Two qubits with antisymmetric exchange, and one mode with tilted coupling

With Pauli matrices X, Y, Z and an untruncated oscillator a, in units of a's quantum,
H = X₁Z₂ − Z₁X₂ + a†a + (0.8X₁ + 0.4Z₁)(a + a†).
Bound the ground energy E from below, by sums of squares and by constraints on the ground state's moments.

Bounds are rounded outwards (lower ones down, upper ones up). Gaps and percentages come from the printed numbers, unless stated otherwise.

H is real and commutes with Y₁Y₂(−1)^(a†a). A Ritz state with up to 10 quanta gives E ≤ −2.3285108, which is S ≈ 0.329 below the uncoupled level at −2.000. Dropping the square A†A with A = 0.8X₁ + 0.4Z₁ + a leaves −0.8 + X₁Z₂ − Z₁X₂, so E ≥ −2.8000, a gap of 1.4 S.

Any other squares A†A may be dropped too, if what remains acts on the qubits alone. Letting A combine a, a† and qubit operators of the same symmetry gives −2.3869, closing 88% of that gap. Further terms in A, the best pair first, with the runners-up in brackets:
Y₁Y₂a and Y₁Y₂a†: −2.3389, 98% closed (in their place, the pair with Z₁X₂a would reach about −2.3486 and that with X₁X₂a −2.3497).

Pruned and rounded, such a certificate is H = R + Σ Qᵢⱼvᵢ†vⱼ, with Q positive semidefinite and given by its lower triangle:
v = (X₁, Z₁, iX₁Y₂, iZ₁Y₂, a, a†, Y₁Y₂a, Y₁Y₂a†),
Q = [0.502; 0.251, 0.126; −0.217, −0.109, 0.126; 0.434, 0.217, −0.251, 0.502; 0.292, 0.146, −0.054, 0.108, 0.457; 0.108, 0.054, −0.054, 0.108, 0, 0.043; −0.108, −0.054, 0.146, −0.292, 0.043, 0, 0.457; −0.108, −0.054, 0.054, −0.108, 0, −0.043, 0, 0.043].
Expanding reproduces H's terms with oscillators, here up to adjoints:
X₁a: 0.292 + 0.108 + 0.292 + 0.108 = 0.8
Z₁a: 0.146 + 0.054 + 0.146 + 0.054 = 0.4
a†a: 0.457 + 0.043 + 0.457 + 0.043 = 1
iX₁Y₂a: 0.054 − 0.054 + 0.054 − 0.054 = 0
iZ₁Y₂a: −0.108 + 0.108 − 0.108 + 0.108 = 0
Y₁Y₂a†a: 2·0.043 − 2·0.043 = 0
What remains is R = −1.342 + X₁Z₂ − Y₁Y₂ − Z₁X₂, whose lowest eigenvalue gives E ≥ −2.342. This short version closes 97% of the first gap.

Allowing every A that is linear in the oscillator is the same as minimizing ⟨H⟩ over moments of degree 2 with all ⟨A†A⟩ ≥ 0, and gives −2.3389. An eigenstate also has ⟨[H, O]⟩ = 0, which that optimum violates. Of the most violated cases, these four gain most, with shares from unrounded bounds:
[H, Z₂a] = −0.8X₁Z₂ − 0.4Z₁Z₂ − Z₂a + 2iZ₁Y₂a has the mean −0.041. Imposed alone, it closes 10% of what is left.
[H, X₁a] = −0.8 + 0.4iY₁ − X₁a − 2iY₁X₂a + 0.8i(Y₁a² + Y₁a†a) has the mean 0.041. Imposed alone, it closes 8.5% of what is left.
[H, X₂a] = −0.8X₁X₂ − 0.4Z₁X₂ − X₂a + 2iX₁Y₂a has the mean 0.021. Imposed alone, it closes 2.9% of what is left.
[H, iZ₁Y₂a] = −0.4iY₂ + 0.8Y₁Y₂ + 2Z₂a − iZ₁Y₂a + 1.6(Y₁Y₂a² + Y₁Y₂a†a) has the mean −0.041. Imposed alone, it closes 1.6% of what is left.
A ground state has ⟨O†[H, O]⟩ ≥ 0 as well, since O cannot lower its energy. One case limits the fourth moment:
O = a²: ⟨1.6X₁a†²a + 0.8Z₁a†²a + 2a†²a²⟩ ≤ 0.

In the table O runs over the products whose commutator fits the degree, and ⟨Oᵢ†[H, Oⱼ]⟩ is a positive matrix.
constraints | moments | lower bound | gap/S | time
degree 2: squares | 27 | −2.3389 | 0.032 | 9 ms
and [H, O] | 27 | −2.3332 | 0.014 | 10 ms
and O†[H, O] | 27 | −2.3332 | 0.014 | 20 ms
degree 4: squares alone | 65 | −2.3389 | 0.032 | 30 ms
and O†[H, O] for O = a² | 65 | −2.32879 | 8.5e-4 | 30 ms
and [H, O] | 65 | −2.32866 | 4.5e-4 | 40 ms
and O†[H, O] | 65 | −2.3285139 | 9.4e-6 | 0.1 s
Squares of degree 4 alone gain nothing, as their quartic terms cannot cancel. The solver's residuals are bounded with the ground state's ‖aᵏψ‖ ≤ 1.2ᵏ, which follows from taking those powers for O. Maximizing ⟨H⟩ under the last row's constraints gives E ≤ −2.3285020 with no trial state.

With ⟨H⟩ held below the Ritz bound, the sixth row encloses these moments of the equal mixture of ground states:
moment | first row's optimum (uncertified) | proved
⟨X₁Z₂⟩ | −0.949 | [−0.9529, −0.9527]
⟨Z₁X₂⟩ | 0.798 | [0.8110, 0.8115]
⟨X₁a⟩ | −0.443 | [−0.4071, −0.4065]
⟨Z₁a⟩ | −0.221 | [−0.2036, −0.2032]
⟨a²⟩ | 0.443 | [0.4065, 0.4071]
⟨a†a⟩ | 0.294 | [0.2489, 0.2495]